Slowest relaxation of a stirred mixture of 4 species

N particles react by
2A ⇌ A + B, k = 2 forward, 3 back
2A ⇌ B + D, k = 6 forward, 27 back
A + C ⇌ 2B, k = 8 forward, 18 back
2C ⇌ 2D, k = 2 forward, 18 back
at rates k·nn′/N, or k·n(n − 1)/N for like reactants. Bound the master equation's least nonzero decay rate Δ, over all compositions, as N → ∞.

All bounds are rounded outwards (lower ones down, upper ones up). The percentage width comes from the printed bounds.

Write dp/dt = −Hp/N. Detailed balance holds at A:B:C:D = 3:2:3:1, so H is similar to a sum of positive terms hᵢⱼ, one for each pair of particles. Two particles: H = [[16,−3,−27], [−4,3,0], [−12,0,27]] on AA,AB,BD; H = [[8,−36], [−8,36]] on AC,BB; H = [[4,−36], [−4,36]] on CC,DD; and H = 0 on any other pair. So a pair term has norm 44.

Upper bounds. The fractions obey a′ = −14a² + 3ab − 8ac + 18b² + 54bd, b′ = 8a² − 3ab + 16ac − 36b² − 27bd, c′ = −8ac + 18b² − 4c² + 36d², d′ = 6a² − 27bd + 4c² − 36d². Near an equilibrium, linear observables are eigenfunctions up to an error of order 1/√N, so each nonzero eigenvalue x of the linearized dynamics is at least Δ. Among the species present, its matrix is minus the Jacobian. For absent species it is instead minus the rate matrix of one such particle in that background, which counts as lost when a reaction leaves two of them. For example, by composition A:B:C:D,
0:0:3:1 has [[24,0,0,0], [0,27,0,0], [0,0,24,−72], [0,0,−24,72]]/4, x(x − 6)(4x − 27)(x − 24) = 0, so Δ ≤ 6.
3:2:3:1 has [[34,−45,8,−36], [−30,60,−16,18], [8,−24,16,−24], [−12,9,−8,42]]/3, x(3x³ − 152x² + 1860x − 5664) = 0, so Δ ≤ 4.650.

Lower bounds. H² sums products of pair terms that coincide (≥ 0), share one particle (T) or are disjoint (R ≥ 0). If T + tR ≥ κH for n particles and some fixed t, averaging over the n-subsets of N particles gives T + tR(n − 3)/(N − 3) ≥ κH(N − 2)/(n − 2). For large N the left side is at most H², so Δ ≥ κ/(n − 2). For n = 3, κ is the least generalized eigenvalue away from the zero mode. On the classes of connected states on which H acts:
the 13 states connected to AAA: κ = −33.26
ACC,ADD,BBC: H = [[20,−36,−36], [−4,36,0], [−16,0,36]], T = [[256,−576,−432], [−64,0,144], [−192,576,288]], κ² − 8κ − 64 = 0, κ = 4 − 4√5
CCC,CDD: H = [[12,−36], [−12,36]], T = [[96,−288], [−96,288]], κ = 8
CCD,DDD: H = [[4,−108], [−4,108]], T = [[288,−7776], [−288,7776]], κ = 72
That proves nothing.
For n = 4, t = 1, κ is the least generalized eigenvalue away from the zero mode. On the classes of connected states on which H acts:
the 30 states connected to AAAA: κ = −36.11
CCCC,CCDD,DDDD: H = [[24,−36,0], [−24,40,−216], [0,−4,216]], T + R = [[480,−864,7776], [−576,1728,−46656], [96,−864,38880]], κ² − 200κ + 3456 = 0, κ = 100 − 4√409
CCCD,CDDD: H = [[12,−108], [−12,108]], T + R = [[960,−8640], [−960,8640]], κ = 80
That proves nothing.

Lower bounds on Δ as n grows. Knabe's version uses only the n-particle gap ε and the pair term's norm, and the other columns are κ/(n − 2):
n | largest matrix | gap ε of H ≥ | Knabe (ε − 44)/(n − 2) | t = 0 | t = 1 | t = 100 | seconds
3 | 13 | 0.645 | none | fails (≈ −33) | fails (≈ −33) | fails (≈ −33) | 0.02
4 | 30 | 1.111 | none | fails (≈ −33) | fails (≈ −18) | fails (≈ −15) | 0.02
5 | 50 | 2.938 | none | fails (≈ −20) | fails (≈ −11) | fails (≈ −0.43) | 0.02
7 | 112 | 6.956 | none | fails (≈ −11) | fails (≈ −5.1) | 3.27 | 0.05
10 | 275 | 15.4 | none | fails (≈ −5.4) | fails (≈ −1.5) | 4.37 | 0.2

So 4.37 ≤ Δ ≤ 4.650, a width of 6.0% of the upper bound. A worst state (uncertified) at n = 10, t = 100 has mean composition 31:19:39:11%, against 33:22:33:11% (100% in all before rounding) for the best equilibrium above.